Saturation field of competing exchange on a 1/5-depleted face-centred cubic lattice, J = (−1, 1, 0.5, 0.6)

Spins 1/2 sit on an infinite face-centred cubic lattice with 1/5 of its sites removed. Its 3D cell has four sites (A1 to A4), and A2(0,−1,0) is A2 shifted by (0,−1,0) cells. Each cell's 18 bonds form four symmetry classes:
class 1, J₁ = −1: A1–A4, A2–A3 (making dimers)
class 2, J₂ = 1: A1–A2(0,−1,0), A1–A3(0,0,−1), A2–A4(−1,0,−1), A3–A4(−1,−1,0) (making squares)
class 3, J₃ = 0.5: A1–A2, A1–A2(1,0,0), A1–A3, A1–A3(1,0,0), A2–A4, A2–A4(−1,0,0), A3–A4, A3–A4(−1,0,0) (making one-dimensional strands)
class 4, J₄ = 0.6: A1–A4(0,0,−1), A1–A4(−1,0,−1), A2–A3(0,1,0), A2–A3(1,1,0) (making chains)
H = Σ J Sᵢ·Sⱼ − h Σ Sᶻᵢ counts each bond once, with ħ = 1. Bound h*, the least h at which the fully polarized state is a ground state.

Bounds are rounded outwards (lower ones down, upper ones up). Gaps and percentages come from the printed bounds.

Let p₁, p₂, p₃, p₄ average the singlet projector Π = 1/4 − S·S by class, and n average ν = 1/2 − Sᶻ. A cell's energy exceeds the polarized state's by 2p₁ − 4p₂ − 4p₃ − 2.4 p₄ + 4hn. Since 0 ≤ Πᵢⱼ ≤ νᵢ + νⱼ, and the antiferromagnetic couplings sum to 5.2 at A1, h* ≤ 5.2.

Give a magnon, or one flipped spin, the amplitudes u = 1, −1, −1, 1 on A1, A2, A3, A4 in every cell. A bond's Π is then (Δu)²/2, and by class Σ(Δu)² is 0, 4 × 2² = 16, 8 × 2² = 32 and 0. So h* ≥ (16 + 0.5 × 32)/(2 × 4) = 4.

Each of these optimized states lies below the polarized one for h under its entry, by interval arithmetic.
state | h* ≥
four unentangled spins, repeated by (1,0,0) (0,1,0) (0,0,1), with n = 0.07 | 3.738
one 16-site cluster, repeated by (1,2,0) (1,0,2) (1,0,0), with n = 0.01 | 3.977
one 16-site cluster joined by four 4-site gates, repeated by (2,1,0) (1,0,2) (0,1,0), with n = 0.09 | 3.746
A search for compact bound states of two, three or four magnons found none that beats one magnon.

Spread the coefficients of 2p₁ − 4p₂ − 4p₃ − 2.4 p₄ + 4hn over a cluster to make an operator W, perhaps with added terms whose weights cancel over equivalent places. If W ≥ 0, then summing its symmetry copies shows that no state lies below the polarized one, so h* ≤ h. Here are five of 50 clusters tried with tuned weights, each the best trade-off of bound and simplicity in its size range:
I, a class-4 bond with four of its 14 neighbours: A1, A4(0,0,−1), A2(1,0,0), A3(0,0,−1), A2(0,0,−1), A3(1,0,0)
II, a tetrahedron with four of its 16 neighbours: A1, A2, A3, A4, A1(0,0,1), A2(0,−1,0), A3(1,1,0), A4(−1,0,−1)
III, a class-1 bond with eight of its twelve neighbours: A1, A4, A2, A3, A2(1,0,0), A3(1,0,0), A1(0,0,1), A4(0,0,−1), A1(1,0,1), A4(−1,0,−1)
IV, a tetrahedron with eight of its 16 neighbours: A1, A2, A3, A4, A1(−1,0,0), A2(1,0,0), A3(1,0,0), A4(−1,0,0), A1(0,0,1), A2(0,−1,0), A3(1,1,0), A4(−1,0,−1)
V, a class-1 bond with eight of its twelve neighbours and four further sites: A1, A4, A2, A3, A2(1,0,0), A3(1,0,0), A1(0,0,1), A4(0,0,−1), A1(1,0,1), A4(−1,0,−1), A1(1,0,0), A1(−1,0,0), A4(1,0,0), A4(−1,0,0)
The table has the best h at which a search by Newton's method certified each, to 0.001, with the number of free weights in brackets.
cluster | sites | equal weights | tuned weights | added pair terms | added three-site terms | gap relative to 4.000 | seconds
I | 6 | 6.769 | 4.034 (3) | 4.034 (5) | none free | 0.85% | 0.7
II | 8 | 5.640 | 4.034 (1) | none free | none free | 0.85% | 0.8
III | 10 | 5.186 | 4.034 (4) | 4.034 (10) | 4.034 (14) | 0.85% | 2
IV | 12 | 5.488 | 4.034 (6) | 4.034 (16) | not run | 0.85% | 3
V | 14 | 5.120 | 4.034 (9) | 4.034 (31) | not run | 0.85% | 12

At h = 4.04, number the sites of I from 1 to 6 and share out these weights evenly:
Π, class 1, total 2: 2 over 3–6, 4–5
Π, class 2, total −4: −4 over 1–4, 2–3
Π, class 3, total −4: −4 over 1–3, 2–4; 0 over 1–6, 2–5
Π, class 4, total −2.4: −2.4 over 1–2
ν, total 16.16: 8.81 over 1, 2; 7.34 over 3, 4; 0.01 over 5, 6
With 1 to 6 flipped spins, W's lowest levels are 0.0044, 0.22, 0.57, 2.1, 7.4, 16. Interval Cholesky factorization proves W ≥ 0.0043 outside the polarized state, where it vanishes, so h* ≤ 4.04. The table's 4.034 comes from a separate certificate at that h, with the weights tuned to seven decimals.

The best upper bound is the table's entry for I with tuned weights, whose certificate isn't printed. So 4.000 ≤ h* ≤ 4.034. Cluster I closes 97% of the distance from 5.2 to 4.000. No state tried beats the single magnon's 4.000, but the bounds leave room for one.